Band bottom of a hexagonal array of quantum dots with plane group p6

A particle in the infinite continuum has H = −∇²/(4π²) + V. The cell is spanned by two unit vectors 120° apart. With centres in fractional coordinates, V = −8 in discs of radius 0.08 centred at (0.15, 1/3), (11/60, 0.85), (1/3, 11/60), (2/3, 49/60), (49/60, 0.15) and (0.85, 2/3); and V = 0 elsewhere. Bound its least energy E₀.

Bounds are rounded outwards (lower ones down, upper ones up), and each term in a sum's upper bound is rounded up. Percentage widths come from the printed numbers.

The discs fill f = 6×π×0.08²/(√3/2) ≈ 0.1393 of the cell. So ⟨V⟩ ≈ −1.1144, its variance is σ² ≈ 7.673, and −8 ≤ E₀ ≤ −1.11. Wave vectors are listed in the reciprocal basis, so exp(2πi G·r) is periodic for integers G = (h, j), and |G|² = (4/3)[h² + hj + j²]. The ground state is periodic, and every wave but the constant has kinetic energy t = |G|² ≥ 4/3. Temple's bound fails, since 4/3 − 8 doesn't exceed ⟨V⟩. Capping all those t at 4/3 lowers H to 4/3 + V minus 4/3 times the projector on the constant. So E is a lower bound if 4/3 + V − E is positive, with harmonic mean at least 4/3. At E = −6.89 that mean is 1/(0.1393/(4/3 − 1.11) + 0.8607/(4/3 + 6.89)) ≈ 1.373.

The Fourier coefficients are V(G) = V f F S, where F = 2J₁(x)/x at x = 2π|G| × radius, and S is the mean of exp(−2πi G·r) over the centres. Let w sum |V(G)|² over a set of equivalent G, so that by Parseval the w total σ². Off the constant, H ≥ t − 8, so by the Schur complement any E below −20/3 with Σ w/(t − 8 − E) ≤ ⟨V⟩ − E is a lower bound. Try E = −6.71, with F and w calculated from unrounded values:

G | count | t | x | F | S | w | w/(t − 1.29) ≤
(1, 0) | 6 | 4/3 | 0.58 | 0.958 | 0.165 | 0.186 | 4.293
(1, 1) | 6 | 4 | 1.01 | 0.879 | −0.337 | 0.6535 | 0.242
(2, 0) | 6 | 16/3 | 1.16 | 0.841 | −0.493 | 1.279 | 0.317
(1, 2) | 6 | 28/3 | 1.54 | 0.733 | 0.280 | 0.314 | 0.040
(2, 1) | 6 | 28/3 | 1.54 | 0.733 | 0.042 | 0.00712 | 0.001
(3, 0) | 6 | 12 | 1.74 | 0.666 | −0.301 | 0.299 | 0.028
(2, 2) | 6 | 16 | 2.01 | 0.573 | 0.957 | 2.239 | 0.153
(1, 3) | 6 | 52/3 | 2.09 | 0.544 | 0.409 | 0.368 | 0.023
(3, 1) | 6 | 52/3 | 2.09 | 0.544 | −0.065 | 0.00925 | 0.001

The remaining 2.32, or 30% of σ², has t ≥ 64/3 and adds at most 0.116. The total, 5.214, is under ⟨V⟩ − E ≥ 5.595, so E₀ ≥ −6.71, which beats −6.89.

In real space, cut out a disc of radius 0.144 around each dot, with a free (Neumann) wall, which can only lower the energy. These don't overlap, and H ≥ 0 between them. At E = −3.16 the radial solution J₀(qr) has q ≈ 13.82, no node, and u′/u ≈ −9.11 at r = 0.08. The outer solution, with decay rate 11.17 and no slope at the wall, has the lower value −9.15 there. Joined, they make a positive u with Hu ≥ Eu, so E₀ ≥ −3.16, which is better than −6.71.

Now keep all waves below t = Λ, and write [g] for a function's matrix in them. Schur's bound subtracts ([V²] − [V]²)/(Λ − 8 − E) from [V]. Capping the kinetic energy at Λ replaces [V] by [1/(Λ + V − E)]⁻¹ − Λ + E, since a positive g is at least [1/g]⁻¹. Either way, E is a lower bound if t plus that matrix has no eigenvalue below E.

waves | Λ | Ritz (upper) | Schur | capped | width/(⟨V⟩ − E₀) | time
1 | 4/3 | −1.11 | −7.82 | −6.89 | 504% | 5 ms
7 | 4 | −1.19 | −6.25 | −4.98 | 330% | 6 ms
19 | 28/3 | −1.65 | −3.95 | −3.21 | 136% | 5 ms
73 | 28 | −2.19 | −2.43 | −2.38 | 17% | 17 ms
199 | 76 | −2.250 | −2.292 | −2.290 | 3.5% | 74 ms
595 | 676/3 | −2.2612 | −2.2688 | −2.2687 | 0.65% | 0.9 s

So −2.2687 ≤ E₀ ≤ −2.2612. The table's percentages take ⟨V⟩ − E₀ as 1.1468. From 73 waves on, the width falls about as Λ^−1.5. The Ritz state has kinetic energy 1.4, and 45% of its weight in the discs, which fill 14%.

Second-order perturbation theory has Σw/t ≈ 0.140 + 0.163 + 0.240 + 0.034 + 0.001 + 0.025 + 0.140 + 0.021 + 0.001, plus at most 0.109. Its energy, in [−1.99, −1.87], is provably too high.

At other strengths:

V scaled by | ⟨V⟩ | capped, one wave | E₀ from 199 waves
−1 | 1.11 | 0.16 | [0.599, 0.607]
0.25 | −0.28 | −1.03 | [−0.336, −0.334]
1 | −1.11 | −6.89 | [−2.290, −2.250]
4 | −4.46 | −30.86 | [−20.40, −19.89]